Γ₈⊗(e + t₂) Jahn–Teller model: lowest level of a sector

An electronic quartet is coupled to five degenerate vibrations aᵢ through Hermitian 4×4 matrices with ΓᵢΓₖ + ΓₖΓᵢ = 2δᵢₖ. Their number of quanta, N = Σaᵢ†aᵢ, has no cut-off, and in units of one quantum
H = N + 0.6ΣᵢΓᵢ(aᵢ + aᵢ†).
Enclose the lowest energy E among the states that H connects to a state with no quanta.

Bounds are rounded outwards (lower ones down, upper ones up). Gaps, misses and percentage errors come from the printed numbers.

With A = ΣΓᵢaᵢ, anticommutation gives AA† + A†A = 2N + 5. So repeated A† generates a chain from N = 0, along which A†A takes the values 0, 5, 2, 7, 4, …. In this chain d(n) = ⟨n|H|n⟩ and β(n) = ⟨n−1|H|n⟩², counting sites from 0.
d(2j) = 2j, β(2j) = 0.36(2j).
d(2j+1) = 2j + 1, β(2j+1) = 0.36(2j+5).
Thus d = 0, 1, 2, 3, 4, 5, 6, 7, … and β = 0, 1.8, 0.72, 2.52, 1.44, 3.24, 2.16, 3.96, ….

For any weight q > 0, a link can lower the energy by at most qψ(n)² + (β/q)ψ(n−1)², by a completed square. So H ≥ diag R, with R(n) = d(n) − q(n) − β(n+1)/q(n+1) and q(0) = 0. The weights q(2j) = 2j and q(2j+1) = 0.32(2j+5) give
R(2j) = 2j − 2j − 1.125 = −1.125,
R(2j+1) = 2j + 1 − 0.32(2j+5) − 0.36 = 1.36j − 0.96.
So R = −1.125, −0.96, −1.125, 0.4, −1.125, … and E ≥ R(0) = −1.125.

Now keep sites 0 to 5 exact. For the tail, q(2j) = 0.9(2j) and q(2j+1) = 0.5(2j+5) give
R(2j) = 2j − 0.9(2j) − 0.72 = 0.2j − 0.72,
R(2j+1) = 2j + 1 − 0.5(2j+5) − 0.4 = j − 1.9.
Beyond site 5, R(n) ≥ R(6) = −0.12 ≥ x = −1.04, so there the pivots of H − x, eliminated inwards by p(n) = d(n) − x − β(n+1)/p(n+1), are at least q(n). From q(6) = 5.4, rounding down:
p(5): 6.04 − 2.16/5.4 → 5.64
p(4): 5.04 − 3.24/5.64 → 4.465
p(3): 4.04 − 1.44/4.465 → 3.717
p(2): 3.04 − 2.52/3.717 → 2.362
p(1): 2.04 − 0.72/2.362 → 1.735
p(0): 1.04 − 1.8/1.735 → 0.002
All are positive, so E ≥ −1.04. The state ψ = (50, −39, 14, −6, 2) has Σψ² = 4257 and Σdψ² = 1521 + 392 + 108 + 16 = 2037, and the links subtract 2(1950√1.8 + 546√0.72 + 84√2.52 + 12√1.44) ≥ 6454.4, so ⟨H⟩ ≤ (2037 − 6454.4)/4257 ≤ −1.037.

The coupling lowers the level by S = d(0) − E ≈ 1.04. Each row is a separate certificate, whose pivots keep more digits than the worked ones.
last site kept | lower (pivots) | upper (chain cut there) | gap/S | time
1 | −1.08 | −0.93 | 0.14 | 3 ms
2 | −1.041 | −1.014 | 0.026 | 3 ms
3 | −1.0391 | −1.0360 | 0.0030 | 5 ms
4 | −1.03853 | −1.03812 | 3.9e-4 | 4 ms
6 | −1.0384294 | −1.0384272 | 2.1e-6 | 5 ms
7 | −1.038428747 | −1.038428668 | 7.6e-8 | 4 ms

The bound −1.125 misses by 8.3% of S, of which 82% is ⟨R⟩ − R(0) and 18% the dropped squares. Uncertified, ⟨N⟩ ≈ 0.473.

Second-order perturbation theory about site 0 gives 0 − 1.8/1 ≈ −1.800, which is too low by 73% of S. Fourth order adds (1.8/1²)(1.8/1 − 0.72/2) ≈ 2.592, and the sum, 0.792, is too high by 176% of S.

With the couplings scaled by λ, new round weights, and the miss and S taken from each row's upper bound:
λ | bound from the least R | E | its miss/S
0.25 | −0.11250 | [−0.10397, −0.10396] | 8.2%
0.5 | −0.36000 | [−0.35411, −0.35410] | 1.7%
1.5 | −2.025 | [−1.847, −1.846] | 9.7%
2 | −2.940 | [−2.753, −2.752] | 6.8%
3 | −5.365 | [−4.892, −4.891] | 9.7%